Free energy of the Blume–Emery–Griffiths model on the honeycomb lattice

The infinite honeycomb lattice has sites A and B in each cell (x,y). The bonds are A–B, A–B(−1,0), A–B(0,−1) and their translates, where a bare letter means cell 0. Each site has a spin σ = +1, 0 or −1. The Boltzmann weight has a factor (3/2)^(σᵢσⱼ) · 2^(σᵢ²σⱼ²) for each bond and (1/6)^(σᵢ²) for each site. Z sums these weights on a box of N sites with free boundaries. Bound p = lim (ln Z)/N, which is −βf per site.

Bounds are rounded outwards (lower ones down, upper ones up). Gaps and percentages come from the printed numbers.

Give the states +, 0, − independent probabilities (3/13, 7/13, 3/13) on every site. By Gibbs–Bogoliubov, p is at least any state's entropy plus its mean log weight, here 1.0101 + (54/169) ln 2 + (6/13) ln(1/6), so p ≥ 0.4046.

Order the sites by y, then x, then letter, and write the weight as a product of one factor W per site, which depends on that site and on a few earlier ones, its shield. Summing over the last site turns its W into a number R(shield), and so on backwards, so each site multiplies Z by between min R and max R. Moving a positive factor from some sites in one W to their translates in another leaves p unchanged, and can make R more even. Each site is numbered 0, and its shield 1, 2, … is the first k of its list, but always includes those before the semicolon, with which it interacts.
A: B(−1,0), B(0,−1); B(1,−1), B(2,−1), B(3,−1), B(−2,0), B(4,−1)
B: A; B(1,−1), B(−1,0), B(2,−1), B(3,−1), B(−2,0), B(4,−1)
Shield states are listed up to reversing all spins.

With nothing moved, only the sites that interact with site 0 matter.
A: W = (3/2)^(σ₀σ₁ + σ₀σ₂) · 2^(σ₀²σ₁² + σ₀²σ₂²) · (1/6)^(σ₀²), so R(++) = 3/2 + 1 + 8/27 = 151/54, R(+0) = R(0+) = 1/2 + 1 + 2/9 = 31/18, R(+−) = 2×2/3 + 1 = 7/3, R(00) = 2×1/6 + 1 = 4/3.
B: W = (3/2)^(σ₀σ₁) · 2^(σ₀²σ₁²) · (1/6)^(σ₀²), so R(+) = 1/2 + 1 + 2/9 = 31/18, R(0) = 2×1/6 + 1 = 4/3.
Hence 4/3 × 4/3 ≤ e^(2p) ≤ 151/54 × 31/18, and 0.287 ≤ p ≤ 0.786.

At k = 1, move factors from 1 of A to 0 of B; 2 of A to 0 of B and 1 of B to 0 of A.
A: W = (3/2)^(σ₀² + σ₀σ₁ + σ₀σ₂ − σ₁² − σ₂²) · 2^(σ₀²σ₁² + σ₀²σ₂²) · (1/6)^(σ₀²), so R(++) = 1 + 4/9 + 16/81 = 133/81, R(+0) = R(0+) = 1/2 + 2/3 + 2/9 = 25/18, R(+−) = 3×4/9 = 4/3, R(00) = 2×1/4 + 1 = 3/2.
B: W = (3/2)^(2σ₀² + σ₀σ₁ − σ₁²) · 2^(σ₀²σ₁²) · (1/6)^(σ₀²), and R = 3/4 + 2/3 + 1/3 = 7/4 always.
Hence 4/3 × 7/4 ≤ e^(2p) ≤ 133/81 × 7/4, and 0.423 ≤ p ≤ 0.528.

At k = 2, move factors from 1 of A to 0 of B; 2 of A to 0 of B; 1 of B to 0 of A; 2 of B to 0 of B and 1,2 of A to 0,2 of B.
A: W = (3/2)^(σ₀σ₁ + σ₀σ₂) · 2^(σ₀²σ₁² + σ₀²σ₂²) · (1/6)^(σ₀²) · (13/18)^(σ₁² + σ₂²) · (31/21)^(σ₀²) · (46/51)^(σ₁σ₂) · (20/23)^(σ₁²σ₂²), so R(++) = 0.906 + 0.409 + 0.179 = 1.494, R(+0) = R(0+) = 0.533 + 0.722 + 0.237 = 1.492, R(+−) = 2×0.495 + 0.503 = 1.493, R(00) = 2×0.246 + 1 = 1.492.
B: W = (3/2)^(σ₀σ₁) · 2^(σ₀²σ₁²) · (1/6)^(σ₀²) · (18/13)^(2σ₀²) · (21/31)^(σ₁²) · (16/15)^(σ₀² − σ₂²) · (51/46)^(σ₀σ₂) · (23/20)^(σ₀²σ₂²), so R(++) = 0.828 + 0.635 + 0.299 = 1.762, R(+0) = 0.693 + 0.677 + 0.308 = 1.678, R(+−) = 0.674 + 0.635 + 0.368 = 1.677, R(0+) = 0.407 + 0.938 + 0.331 = 1.676, R(00) = 2×0.341 + 1 = 1.682.
Hence, rounding outwards, 1.492 × 1.676 ≤ e^(2p) ≤ 1.494 × 1.763, and 0.458 ≤ p ≤ 0.485.

Next, arbitrary moved factors are optimized for each side separately, the lower one by a local search. The upper bound is then the Markov entropy decomposition, which replaces the entropy per site by that of a site given its shield. Gaps are relative to Δ = p − 0.3662, the gain over uniformly random states, which is 0.0965 at the midpoint of the best bounds.
k | shield states | p ≥ | p ≤ | gap/Δ | time
1 | 7 | 0.443 | 0.508 | 67% | 0.2 s
2 | 10 | 0.458 | 0.473 | 16% | 0.2 s
3 | 28 | 0.4616 | 0.4650 | 3.5% | 0.2 s
4 | 82 | 0.46255 | 0.46279 | 0.25% | 0.3 s
5 | 244 | 0.46258 | 0.46278 | 0.21% | 0.4 s
6 | 730 | 0.462647 | 0.462662 | 0.016% | 2 s
7 | 2,188 | 0.462649 | 0.462661 | 0.012% | 11 s

Adding B(2,−1) for A and B(2,−1) for B at k = 4 divides the gap by 14, while adding B(3,−1) for A and B(3,−1) for B at k = 5 removes 17% of it. The Bethe approximation, 0.46254, lies 0.11% of Δ below the best lower bound. At k = 5, the upper bound is 0.786 with nothing moved, 0.5072 with one-site factors, 0.46302 with pairs and 0.46278 with triples, as with all factors.

The local distribution that attains the k = 7 upper bound has, uncertified, ⟨σᵢσⱼ⟩ = 0.127, ⟨σᵢ²σⱼ²⟩ = 0.328 and ⟨σᵢ²⟩ = 0.530, against 0, 0.213 and 0.462 in the product state. With the weight (1/6)^(σᵢ²) changed to w^(σᵢ²), w = 50/303 gives p ≤ 0.457413 and w = 101/600 gives p ≤ 0.467956. As p is convex in ln w, with slope ⟨σᵢ²⟩, chords to p ≥ 0.462649 prove 0.5262 ≤ ⟨σᵢ²⟩ ≤ 0.5334, averaged over sites.